Two qubits with YY coupling, and two modes with transverse and longitudinal coupling

With Pauli matrices X, Y, Z and untruncated oscillators a and b, in units of a's quantum,
H = 1.5(Z₁ + Z₂) + 0.25Y₁Y₂ + a†a + 1.5b†b + 0.4(X₁ − X₂)(a + a†) + 0.4(Z₁ + Z₂)(b + b†).
Bound the ground energy E from below, by sums of squares and by constraints on the ground state's moments.

Bounds are rounded outwards (lower ones down, upper ones up). Gaps and percentages come from the printed numbers, unless stated otherwise.

H is real and commutes with Z₁Z₂(−1)^(a†a) and the relabelling (2 → 1, 1 → 2, a → −a). A Ritz state with up to 8 quanta gives E ≤ −3.50736529, which is S ≈ 0.497 below the uncoupled level at −3.010. Dropping the squares A†A with A = 0.4(X₁ − X₂) + a and 1.5A†A with A = (4/15)(Z₁ + Z₂) + b leaves −8/15 + 1.5(Z₁ + Z₂) + 0.32X₁X₂ + 0.25Y₁Y₂ − (16/75)Z₁Z₂, so E ≥ −3.7475, a gap of 0.48 S.

Any other squares A†A may be dropped too, if what remains acts on the qubits alone. Letting A combine a, a†, b, b† and qubit operators of the same symmetry gives −3.5146, closing 97% of that gap. No single further pair of terms, a symmetrized Pauli operator times a lowering and a raising operator, gains much.

Pruned and rounded, such a certificate is H = R + Σ Qᵢⱼvᵢ†vⱼ, with Q positive semidefinite and given by its lower triangle:
v = (X₁ − X₂, i(Y₁ − Y₂), a, a†),
Q = [0.445; −0.394, 0.359; 0.25, −0.141, 0.94; 0.15, −0.141, 0, 0.06].
v = (Z₁ + Z₂, b),
Q = [0.108; 0.4, 1.5].
Expanding reproduces H's terms with oscillators, here up to adjoints and relabelling:
X₁a: 0.25 + 0.15 = 0.4
Z₁b: 0.4
a†a: 0.94 + 0.06 = 1
b†b: 1.5
iY₁a: 0.141 − 0.141 = 0
What remains is R = −1.884 + 0.712(Z₁ + Z₂) + 0.89X₁X₂ + 0.968Y₁Y₂ − 0.216Z₁Z₂, whose lowest eigenvalue gives E ≥ −3.527. This short version closes 92% of the first gap.

Allowing every A that is linear in the oscillators is the same as minimizing ⟨H⟩ over moments of degree 2 with all ⟨A†A⟩ ≥ 0, and gives −3.507379. An eigenstate also has ⟨[H, O]⟩ = 0, which that optimum violates. Of the most violated cases, these four gain most, with shares from unrounded bounds:
[H, X₁X₂b] = 0.4i(X₁Y₂ + Y₁X₂) − 1.5X₁X₂b + 3i(X₁Y₂b + Y₁X₂b) + 0.8i(X₁Y₂b² + X₁Y₂b†b + Y₁X₂b² + Y₁X₂b†b) has the mean −0.0015. Imposed alone, it closes 1.7% of what is left.
[H, Y₁Y₂b] = −0.4i(X₁Y₂ + Y₁X₂) − 3i(X₁Y₂b + Y₁X₂b) − 1.5Y₁Y₂b − 0.8i(Y₁Z₂ab + Y₁Z₂a†b − Z₁Y₂ab − Z₁Y₂a†b + X₁Y₂b² + X₁Y₂b†b + Y₁X₂b² + Y₁X₂b†b) has the mean 0.0012. Imposed alone, it closes 1.0% of what is left.
[H, iX₁Y₂b] = 0.4(X₁X₂ − Y₁Y₂) + 0.5Z₁b + 3(X₁X₂b − Y₁Y₂b) − 1.5iX₁Y₂b + 0.8(X₁Z₂ab + X₁Z₂a†b + X₁X₂b² + X₁X₂b†b − Y₁Y₂b² − Y₁Y₂b†b) has the mean 0.0014. Imposed alone, it closes under 1% of what is left.
[H, Z₁Z₂b] = −0.4(Z₁ + Z₂) − 1.5Z₁Z₂b − 0.8i(Y₁Z₂ab + Y₁Z₂a†b − Z₁Y₂ab − Z₁Y₂a†b) has the mean −3.4e-4. Imposed alone, it closes under 1% of what is left.
A ground state has ⟨O†[H, O]⟩ ≥ 0 as well, since O cannot lower its energy. The cases that limit the fourth moments are
O = a²: ⟨0.8(X₁a†²a − X₂a†²a) + 2a†²a²⟩ ≤ 0.
O = ab: ⟨0.4(Z₁a†b†a + Z₂a†b†a + X₁a†b†b − X₂a†b†b) + 2.5a†b†ab⟩ ≤ 0.
O = b²: ⟨0.8(Z₁b†²b + Z₂b†²b) + 3b†²b²⟩ ≤ 0.

In the table O runs over the products whose commutator fits the degree, and ⟨Oᵢ†[H, Oⱼ]⟩ is a positive matrix. A row keeps the bound from a subset of its constraints if that came out higher.
constraints | moments | lower bound | gap/S | time
degree 2: squares | 44 | −3.507379 | 2.8e-5 | 20 ms
and [H, O] | 44 | −3.507376 | 2.2e-5 | 20 ms
and O†[H, O] | 44 | −3.507376 | 2.2e-5 | 50 ms
degree 4: squares alone | 189 | −3.507379 | 2.8e-5 | 0.1 s
and O†[H, O] for O = a², ab, b² | 189 | −3.50736574 | 9.1e-7 | 0.2 s
and [H, O] | 189 | −3.50736562 | 6.6e-7 | 0.2 s
and O†[H, O] | 189 | −3.50736537* | 1.6e-7 | 0.4 s
*Proved, but the solver was too inaccurate to tell whether these constraints give more.
Squares of degree 4 alone gain nothing, as their quartic terms cannot cancel. The solver's residuals are bounded with the ground state's ‖aᵏψ‖ ≤ 0.8ᵏ and ‖bᵏψ‖ ≤ (8/15)ᵏ, which follow from taking those powers for O. Maximizing ⟨H⟩ under the last row's constraints gives E ≤ −3.5073652 with no trial state.

With ⟨H⟩ held below the Ritz bound, the sixth row encloses these moments of the equal mixture of ground states:
moment | first row's optimum (uncertified) | proved
⟨Z₁⟩ | −0.981 | [−0.9811, −0.9810]
⟨Y₁Y₂⟩ | −0.062 | [−0.0618, −0.0617]
⟨X₁a⟩ | −0.099 | [−0.0992, −0.0991]
⟨Z₁b⟩ | −0.516 | [−0.5159, −0.5158]
⟨a²⟩ | 0.079 | [0.0793, 0.0794]
⟨a†a⟩ | 0.024 | [0.0240, 0.0241]
⟨b†b⟩ | 0.274 | [0.2741, 0.2742]